Rotating before bounding: the XXZ model on an open chain of three sites

Each site has a spin ½ with Pauli matrices X, Y, Z, and a string is a product of these. Enclose the lowest eigenvalue E₀ of
  (a) H = 3X₁X₂ + 3Y₁Y₂ + 3X₂X₃ + 3Y₂Y₃ + Z₁Z₂ + Z₂Z₃
  (b) H = −X₁X₂ − Y₁Y₂ − X₂X₃ − Y₂Y₃ + 2Z₁Z₂ + 2Z₂Z₃

Bounds, including intermediate ones, are rounded outwards (lower ones down, upper ones up). Percentages come from the rounded numbers as printed.

(a) A sum Σ aP of mutually anticommuting strings squares to Σ a², so it is at least −√(Σ a²). Splitting the terms into such groups,
  3X₁X₂ + 3Y₂Y₃ ≥ −√(9 + 9) = −3√2
  3Y₁Y₂ + 3X₂X₃ ≥ −√(9 + 9) = −3√2
  Z₁Z₂ + Z₂Z₃ ≥ −2 (term by term)
and E₀ ≥ −2 − 6√2 ≥ −10.4853.

A unitary U = exp(iθG/2) keeps the spectrum but changes this bound, so G and θ can be chosen to improve it. A string P that anticommutes with G becomes U†PU = cP + i·sPG, where c = cos θ and s = sin θ. G = Y₁Z₂X₃ with c = 0.6, s = −0.8 sends
  3Y₁Y₂ → 1.8Y₁Y₂ + 2.4X₂X₃, 3X₂X₃ → 1.8X₂X₃ − 2.4Y₁Y₂, Z₁Z₂ → 0.6Z₁Z₂ − 0.8X₁X₃, Z₂Z₃ → 0.6Z₂Z₃ + 0.8Y₁Y₃
and gives H′ = 3X₁X₂ − 0.6Y₁Y₂ + 4.2X₂X₃ + 3Y₂Y₃ + 0.6Z₁Z₂ − 0.8X₁X₃ + 0.6Z₂Z₃ + 0.8Y₁Y₃.

Grouping again,
  3X₁X₂ + 3Y₂Y₃ ≥ −4.243
  0.6Z₁Z₂ + 4.2X₂X₃ + 0.8Y₁Y₃ ≥ −4.318
  −0.6Y₁Y₂ − 0.8X₁X₃ + 0.6Z₂Z₃ ≥ −1.167
so E₀ ≥ −9.728.

For an upper bound, use the original H and take the state (unnormalized, with Z = 1 on ↑):
  2|↑↓↓⟩ − 3|↓↑↓⟩ + 2|↓↓↑⟩ on sites 1, 2 and 3, with ⟨X₁X₂⟩ = ⟨Y₁Y₂⟩ = ⟨X₂X₃⟩ = ⟨Y₂Y₃⟩ = −12/17, ⟨Z₁Z₂⟩ = ⟨Z₂Z₃⟩ = −9/17
This gives ⟨H⟩ = 3·(−12/17) + 3·(−12/17) + 3·(−12/17) + 3·(−12/17) − 9/17 − 9/17 = −162/17 ≤ −9.5294.

Hence −9.728 ≤ E₀ ≤ −9.5294, a gap of 2.1% of the trial energy's depth below the spectrum's mean (at 0). Numerically (uncertified) E₀ ≈ −9.5440, so the lower bound has 93% of the slack.

(b) Grouping the terms,
  −X₁X₂ + 2Z₂Z₃ ≥ −√(1 + 4) = −√5
  2Z₁Z₂ − Y₂Y₃ ≥ −√(4 + 1) = −√5
  −Y₁Y₂ − X₂X₃ ≥ −√(1 + 1) = −√2
and E₀ ≥ −√2 − 2√5 ≥ −5.8864.

G = Z₁Y₂X₃ with c = 0.6, s = −0.8 sends
  −Y₁Y₂ → −0.6Y₁Y₂ − 0.8X₁X₃, −X₂X₃ → −0.6X₂X₃ − 0.8Z₁Z₂, −Y₂Y₃ → −0.6Y₂Y₃ + 0.8Z₁Z₃, 2Z₁Z₂ → 1.2Z₁Z₂ − 1.6X₂X₃
and gives H′ = −X₁X₂ − 0.6Y₁Y₂ − 0.8X₁X₃ − 2.2X₂X₃ + 0.4Z₁Z₂ − 0.6Y₂Y₃ + 0.8Z₁Z₃ + 2Z₂Z₃.
G = Y₁X₂Z₃ with c = 0.6, s = −0.8 sends
  −X₁X₂ → −0.6X₁X₂ − 0.8Z₁Z₃, −0.6Y₁Y₂ → −0.36Y₁Y₂ + 0.48Z₂Z₃, −2.2X₂X₃ → −1.32X₂X₃ + 1.76Y₁Y₃, 0.8Z₁Z₃ → 0.48Z₁Z₃ − 0.64X₁X₂, 2Z₂Z₃ → 1.2Z₂Z₃ + 1.6Y₁Y₂
and gives H″ = −1.24X₁X₂ − 0.32Z₁Z₃ + 1.24Y₁Y₂ + 1.68Z₂Z₃ − 0.8X₁X₃ − 1.32X₂X₃ + 1.76Y₁Y₃ + 0.4Z₁Z₂ − 0.6Y₂Y₃.
G = Z₁Y₂X₃ with c = 0.96, s = −0.28 sends
  −0.32Z₁Z₃ → −0.3072Z₁Z₃ − 0.0896Y₂Y₃, 1.24Y₁Y₂ → 1.1904Y₁Y₂ + 0.3472X₁X₃, −0.8X₁X₃ → −0.768X₁X₃ + 0.224Y₁Y₂, −1.32X₂X₃ → −1.2672X₂X₃ − 0.3696Z₁Z₂, 0.4Z₁Z₂ → 0.384Z₁Z₂ − 0.112X₂X₃, −0.6Y₂Y₃ → −0.576Y₂Y₃ + 0.168Z₁Z₃
and gives H‴ = −1.24X₁X₂ − 0.1392Z₁Z₃ − 0.6656Y₂Y₃ + 1.4144Y₁Y₂ − 0.4208X₁X₃ + 1.68Z₂Z₃ − 1.3792X₂X₃ + 0.0144Z₁Z₂ + 1.76Y₁Y₃.

Grouping again,
  −1.24X₁X₂ + 1.68Z₂Z₃ + 1.76Y₁Y₃ ≥ −2.731
  0.0144Z₁Z₂ − 0.4208X₁X₃ − 0.6656Y₂Y₃ ≥ −0.788
  1.4144Y₁Y₂ − 1.3792X₂X₃ − 0.1392Z₁Z₃ ≥ −1.981
so E₀ ≥ −5.5.

For an upper bound, use the original H and take the state:
  |↑↑↓⟩ + 3|↑↓↑⟩ + |↑↓↓⟩ + |↓↑↑⟩ + 3|↓↑↓⟩ + |↓↓↑⟩ on sites 1, 2 and 3, with ⟨X₁X₂⟩ = ⟨Y₁Y₂⟩ = ⟨X₂X₃⟩ = ⟨Y₂Y₃⟩ = 6/11, ⟨Z₁Z₂⟩ = ⟨Z₂Z₃⟩ = −9/11
This gives ⟨H⟩ = −6/11 − 6/11 − 6/11 − 6/11 + 2·(−9/11) + 2·(−9/11) = −60/11 ≤ −5.4545.

Hence −5.5 ≤ E₀ ≤ −5.4545, a gap of 0.83% of the trial energy's depth below the spectrum's mean (at 0). Numerically E₀ ≈ −5.4641, so the lower bound has 79% of the slack.